A vacancy with 9 nuclei, in a field

An electron spin 1/2 has H = 600 Sᶻ + Σ A S·I (model values, MHz) with 6 × ¹¹B (I = 3/2, A = 30) and 3 × ¹¹B (I = 3/2, A = 10). Bound the lowest energy E at M = Sᶻ + Σ Iᶻ = −6, 0 and 4.

Bounds are rounded outwards (lower ones down, upper ones up), and the pieces' minima and the coefficients in Hψ/ψ are rounded down. Gains and percentages come from the printed bounds.

A star of bonds has no sign problem, so by Perron–Frobenius each group's total spin K is maximal in the lowest state, K = (9, 9/2). Give each a piece A S·K + βSᶻ − μm, with m = Sᶻ + Kᶻ. These sum to H − μM if Σβ = 600 + μ, and then E ≥ μM + the sum of their minima. Their lower Breit–Rabi levels are −A/4 − μm − ½√(A²(K+½)² + 2Aβm + β²), or AK/2 ± β/2 − μm in the stretched states m = ±(K+½). With μ = 0, β = (469, 131) gives E ≥ −375.052 − 89.306 = −464.358 at every M.

Barta's bound is E ≥ min Hψ/ψ for any ψ > 0, with the off-diagonal elements made negative. View a group as 2K qubits with n up, and take ψ = Π zⁿ. To the diagonal energy, flip-flops add −Σ|A|z(2K − n)/2 with the electron up, and −Σ|A|n/(2z) with it down.

M = −6. The basis state Sᶻ = −1/2, Kᶻ = (−1, −9/2) gives E ≤ −(600 − 30×1 − 10×9/2)/2 = −262.5. With μ = −14.6 the minima are:
  A = 30, β = 531.4, at m = −5/2: −7.5 − 36.5 − ½√(285² − 79710 + 531.4²) ≥ −310.412
  A = 10, β = 54, at m = −5 (stretched): 22.5 − 27 − 73 ≥ −77.500
So E ≥ −310.412 − 77.500 + 87.6 = −300.312. With z = (1.86, 0.277), Hψ/ψ is at least:
  electron up, Σn = 7: −372.165 + 42.9n₁ + 6.385n₂, least at (0, 7): −327.47
  electron down, Σn = 8: −142.5 − 23.065n₁ − 23.051n₂, least at (8, 0): −327.02
So E ≥ −327.47 by Barta. Diagonalizing 17 states certifies [−300.037, −300.036], with ⟨Kᶻ⟩ ≈ (−1.19, −4.38).

M = 0. The basis state Sᶻ = −1/2, Kᶻ = (5, −9/2) gives E ≤ −(600 + 30×5 − 10×9/2)/2 = −352.5. With μ = −11 the minima are:
  A = 30, β = 518, at m = 9/2: −7.5 + 49.5 − ½√(285² + 139860 + 518²) ≥ −307.789
  A = 10, β = 71, at m = −4: −2.5 − 44 − ½√(50² − 5680 + 71²) ≥ −68.070
So E ≥ −307.789 − 68.070 = −375.859. With z = (3.17, 1), Hψ/ψ is at least:
  electron up, Σn = 13: −758.4 + 62.55n₁ + 10n₂, least at (4, 9): −418.2
  electron down, Σn = 14: −142.5 − 19.732n₁ − 10n₂, least at (14, 0): −418.748
So E ≥ −418.748 by Barta. Diagonalizing 20 states certifies [−375.6054, −375.6053], with ⟨Kᶻ⟩ ≈ (4.82, −4.35).

M = 4. The basis state Sᶻ = −1/2, Kᶻ = (9, −9/2) gives E ≤ −(600 + 30×9 − 10×9/2)/2 = −412.5. With μ = −10 the minima are:
  A = 30, β = 510, at m = 15/2: −7.5 + 75 − ½√(285² + 229500 + 510²) ≥ −310.265
  A = 10, β = 80, at m = −5 (stretched): 22.5 − 40 − 50 ≥ −67.500
So E ≥ −310.265 − 67.500 − 40 = −417.765. With z = (5.1, 1), Hψ/ψ is at least:
  electron up, Σn = 17: −1279.5 + 91.5n₁ + 10n₂, least at (8, 9): −457.5
  electron down, Σn = 18: −142.5 − 17.942n₁ − 10n₂, least at (18, 0): −465.456
So E ≥ −465.456 by Barta. Diagonalizing 20 states certifies [−417.7410, −417.7409], with ⟨Kᶻ⟩ ≈ (8.94, −4.44).

Each bound's distance from the upper end of E's enclosure, relative to that end's gain below the basis state. The last two bounds optimize a log ψ that is quadratic in the n's:
M | gain | pieces | Barta | quadratic, lower | quadratic, upper
−6 | 37.536 | 0.74% | 73% | −300.039 (<0.01%) | −300.036 (<0.01%)
0 | 23.1053 | 1.1% | 187% | −375.6140 (0.038%) | −375.6051 (<0.01%)
4 | 5.2409 | 0.46% | 910% | −420.53 (53%) | −417.7380 (0.055%)